Enclosing the natural occupation numbers of CH₂CHCHCHCHCHO

C₆H₇O is the planar all-trans zigzag CH₂–CH–CH–CH–CH–CH–O, numbered 1 to 7 in that order. Its chain bonds lie in the yz plane at ±30° to +y, with the even atoms towards +z, and all its angles are 120°. It has C1–C2 = 1.37, C2–C3 = 1.43, C3–C4 = 1.41, C4–C5 = 1.39, C5–C6 = 1.45, C6–O7 = 1.22 and C–H = 1.09 Å. Ĥ is the Coulomb Hamiltonian of 7 π electrons (44 more are frozen) in 7 orbitals: π₁² π₂² π₃² π₄¹ of Hartree–Fock (ROHF) in cc-pVDZ, and the 3 virtual π combinations closest to the STO-3G space. Its rounded integrals define a finite-basis problem, not the continuum one. Energies are in mEh, with totals counted from E(ROHF) = −306.090 Eh. The spin-averaged Fock levels are π₁ −528 (45% on O7), π₂ −459 (26% on C2), π₃ −374, π₄ −129 (51% on C3), π₅ 195 (28% on C4), π₆ 313 (29% on C2) and π₇ 391. Percentages are uncertified weights of orbitals on atoms and, below, of vectors in excitations i → a of the ROHF determinant (only the largest are listed).

ψ is the lowest of 784 ²A″ states (in Cs), and n₁ ≥ … ≥ n₇ are the eigenvalues of its spin-summed one-electron density matrix. Given sharp floors L under its energy and β under the next level, bound them from the energies E and occupations of trial states φ: Ritz vectors in the Hartree–Fock determinant's Krylov spaces. Bounds are rounded outwards. Widths are taken from the printed bounds; other table entries, intermediate steps and diagnostics use unrounded values.

As an exception, sums of occupations come from their rounded bounds. The margin (±) from Weyl's inequality is rounded up.

The second ²A″ level (52% π₃ → π₄), rounded down, is β = 24. A verified Cholesky factorization of Ĥ − β plus a rank-one term proves that only ψ lies below it (this step needs the whole matrix, and is not timed below). A converged Temple bound gives L ≈ −90.203. By Eckart, the angle between φ and ψ has sin²θ ≤ (E − L)/(β − L). Half of any orbital's occupation is a probability, sin²α, and no measurement separates two states by more than their angle, so α moves by at most θ. By min–max this holds for each n_k.

Krylov 4 lies 2.1923 above L, so θ ≤ arcsin √(2.1923/114.203) ≈ 0.1390. Its n₅ = 0.0971 has α = 0.2222, so ψ's lies between 2 sin²(0.2222 − θ) and 2 sin²(0.2222 + θ), in [0.013, 0.250]. Its n₃ = 1.9090 has α = 1.3558, so ψ's lies between 2 sin²(1.3558 − θ) and 2 sin²(1.3558 + θ), in [1.759, 1.989]. Weyl's inequality with the trace distance gives only n₅ = 0.0971 ± 0.278, which does not even prove it positive. The last column divides by the uncertified true n₅ = 0.107.
φ | dimension | ms to find φ | E − L | θ ≤ | true θ (uncertified) | n₃ of φ | of ψ | n₅ of φ | of ψ | width/n₅
ROHF | 1 | <0.1 | 90.2 | 1.10 | 0.40 | 2 | [0.420, 2] | 0 | [0, 1.580] | 15
Krylov 2 | 2 | 2 | 16.4 | 0.389 | 0.20 | 1.9390 | [1.428, 2] | 0.0629 | [0, 0.577] | 5.4
Krylov 4 | 4 | 3 | 2.19 | 0.139 | 0.094 | 1.9090 | [1.759, 1.989] | 0.0971 | [0.013, 0.250] | 2.2
Krylov 6 | 6 | 4 | 0.523 | 0.0678 | 0.050 | 1.8999 | [1.832, 1.951] | 0.1041 | [0.052, 0.173] | 1.1
Krylov 8 | 8 | 5 | 0.105 | 0.0304 | 0.021 | 1.8976 | [1.869, 1.923] | 0.1070 | [0.081, 0.136] | 0.51
Krylov 12 | 12 | 6 | 0.00613 | 0.00733 | 0.0060 | 1.8976 | [1.891, 1.904] | 0.1068 | [0.100, 0.114] | 0.13
Krylov 16 | 16 | 8 | 0.000601 | 0.00230 | 0.0018 | 1.8975 | [1.8954, 1.8995] | 0.1070 | [0.1049, 0.1091] | 0.039

With Krylov 16's θ ≤ 0.00230:
occupation | φ's natural orbital | in φ | α | in ψ
n₁ | 74% π₁ | 1.9464 | 1.4063 | [1.9448, 1.9479]
n₂ | 72% π₂ | 1.9333 | 1.3871 | [1.9316, 1.9350]
n₃ | 96% π₃ | 1.8975 | 1.3424 | [1.8954, 1.8995]
n₄ | 99% π₄ | 1.0049 | 0.7878 | [1.0003, 1.0095]
n₅ | 95% π₅ | 0.1070 | 0.2334 | [0.1049, 0.1091]
n₆ | 93% π₆ | 0.0632 | 0.1787 | [0.0616, 0.0649]
n₇ | 96% π₇ | 0.0478 | 0.1553 | [0.0464, 0.0493]

The weak occupations, from n₅ on, add up to [0.212, 0.224], while 7 less the others gives [0.208, 0.228]. Between 0.02 and 1.98, a common rule for choosing active orbitals, lie n₁ to n₇, and provably no others. Lowering L by 0.1 would widen n₅ to [0.081, 0.136], by 1 to [0.038, 0.206] and by 10 to [0, 0.496].

Varying C5–C6, with new orbitals, Krylov 16 gives:
C5–C6 | E − L | β − L | θ ≤ | n₃ of φ | of ψ | n₅ of φ | of ψ
1.30 Å | 0.00139 | 106 | 0.00363 | 1.8885 (π₃) | [1.8851, 1.8919] | 0.1156 (π₅) | [0.1122, 0.1190]
1.45 Å | 0.000601 | 114 | 0.00230 | 1.8975 (π₃) | [1.8954, 1.8995] | 0.1070 (π₅) | [0.1049, 0.1091]
1.60 Å | 0.000270 | 118 | 0.00152 | 1.9015 (π₃) | [1.9001, 1.9028] | 0.1023 (π₅) | [0.1009, 0.1037]
1.70 Å | 0.000172 | 120 | 0.00120 | 1.9025 (π₃) | [1.9014, 1.9035] | 0.1007 (π₅) | [0.0996, 0.1018]

So n₅ falls at each step up to 1.60 Å.